Which solvable potential comes closest to the attractive Hellmann potential?

In the continuum in three dimensions, H = −½∇² + V(r) in atomic units, with V(r) = −(1 + 0.5e^(−r))/r. With n radial nodes, bound the levels (n = 0, ℓ = 0), (n = 0, ℓ = 1), (n = 1, ℓ = 0) and (n = 2, ℓ = 0) by pointwise comparison with solvable potentials. Errors, in brackets, are relative to the binding energy.

Bounds are rounded outwards (lower ones down, upper ones up). Errors and the gap come from the printed numbers.

Let U be V plus the centrifugal term. If U − W ≥ c everywhere, min–max puts each level above c plus W's level, and U − W ≤ c puts it below. Each c is proved in interval arithmetic, for rounded parameters. Only some of the forms tried are listed. On each side the last is the best, leaving aside any that barely improves on a simpler one. Errors are measured from the middle of the node count's interval.

For n = 0, ℓ = 0, U = −(1 + 0.5e^(−r))/r, and a validated node count gives −0.80075 < E < −0.80074.
- The Kratzer form, W = ½[s(s − 1)/r² − b/r], has the level ½[−b²/(2n + 2s)²]. With s = 0.92 and b = 2.5: W = −0.0368/r² − 1.25/r and U − W ≥ 0, tightest at r ≈ 0.32 and ∞. Adding ½[−(2.5/1.84)²] ≈ −0.92303 gives E ≥ −0.924 (15%).
- The Eckart form, W = ½[s(s − 1)α²/sinh²(αr) − bα coth(αr)], has the level ½[−b²/(2n + 2s)² − α²(n + s)²] if b > 2α(n + s)². With α = 0.47, s = 0.99 and b = 2.92: W = −0.001093455/sinh²(0.47r) − 0.6862 coth(0.47r) and U − W ≥ 0.38516, tightest at r ≈ 0.34. Adding ½[−(2.92/1.98)² − 0.4653²] ≈ −1.19569 gives E ≥ −0.8106 (1.2%).
- Coulomb, with s = 1 and b = 2.84: W = −1.42/r and U − W ≤ 0.2454, tightest at r ≈ 0.71. Adding ½[−(2.84/2)²] ≈ −1.0082 gives E ≤ −0.762 (4.8%).
- Eckart, with α = 0.2, s = 1 and b = 2.88: W = −0.288 coth(0.2r) and U − W ≤ 0.288, tightest at r ≈ 0.64 and ∞. Adding ½[−(2.88/2)² − 0.2²] ≈ −1.0568 gives E ≤ −0.768 (4.1%).
- From above, the search found no gain from moving s away from 1 in the Coulomb form.
The gap is 5.3%. This is how far the two best curves lie from U:
r | 0.2 | 0.47 | 0.95 | 1.7 | 2.7
probability inside r | 2% | 15% | 50% | 85% | 98%
Eckart, below | 0.0129 | 0.0011 | 0.0014 | 0.0085 | 0.0364
Eckart, above | 0.1310 | 0.0077 | 0.0102 | 0.0505 | 0.0866

For n = 0, ℓ = 1, U = −(1 + 0.5e^(−r))/r + 1/r², and a validated node count gives −0.13440 < E < −0.13439.
- Kratzer, with s = 1.8 and b = 1.83: W = 0.72/r² − 0.915/r and U − W ≥ −0.00687, tightest at r ≈ 1.6. Adding ½[−(1.83/3.6)²] ≈ −0.12920 gives E ≥ −0.1361 (1.3%).
- The oscillator form, W = ½[s(s − 1)/r² + b²r²], has the level ½[b(4n + 2s + 1)]. With s = 2 and b = 0.0645: W = 1/r² + 0.002080125r² and U − W ≤ −0.2414, tightest at r ≈ 6.2. Adding ½[0.0645·5] ≈ 0.1613 gives E ≤ −0.080 (40%).
- Coulomb, with s = 2 and b = 2.11: W = 1/r² − 1.055/r and U − W ≤ 0.01154, tightest at r ≈ 3.8. Adding ½[−(2.11/4)²] ≈ −0.13913 gives E ≤ −0.1275 (5.1%).

For n = 1, ℓ = 0, U = −(1 + 0.5e^(−r))/r, and a validated node count gives −0.15107 < E < −0.15106.
- Kratzer, with s = 0.81 and b = 2.3: W = −0.07695/r² − 1.15/r and U − W ≥ 0, tightest at r ≈ 0.51 and ∞. Adding ½[−(2.3/3.62)²] ≈ −0.2018 gives E ≥ −0.202 (34%).
- Eckart, with α = 0.19, s = 0.96 and b = 2.7: W = −0.00069312/sinh²(0.19r) − 0.2565 coth(0.19r) and U − W ≥ 0.14661, tightest at r ≈ 4.9. Adding ½[−(2.7/3.92)² − 0.3724²] ≈ −0.30655 gives E ≥ −0.1600 (5.9%).
- Coulomb, with s = 1 and b = 2.11: W = −1.055/r and U − W ≤ 0.0116, tightest at r ≈ 3.8. Adding ½[−(2.11/4)²] ≈ −0.1391 gives E ≤ −0.127 (16%).

For n = 2, ℓ = 0, U = −(1 + 0.5e^(−r))/r, and a validated node count gives −0.06267 < E < −0.06266.
- Kratzer, with s = 0.74 and b = 2.23: W = −0.0962/r² − 1.115/r and U − W ≥ 0, tightest at r ≈ 0.59 and ∞. Adding ½[−(2.23/5.48)²] ≈ −0.08280 gives E ≥ −0.0828 (32%).
- Eckart, with α = 0.075, s = 0.92 and b = 2.53: W = −0.000207/sinh²(0.075r) − 0.094875 coth(0.075r) and U − W ≥ 0.04927, tightest at r ≈ 12. Adding ½[−(2.53/5.84)² − 0.219²] ≈ −0.11782 gives E ≥ −0.0686 (9.5%).
- Coulomb, with s = 1 and b = 2: W = −1/r and U − W ≤ 0, tightest at r = ∞. Adding ½[−(2/6)²] ≈ −0.05556 gives E ≤ −0.0555 (11%).

By these comparisons, the step from (n = 1, ℓ = 0) up to (n = 0, ℓ = 1) is between −0.010 and 0.033, which leaves their order open.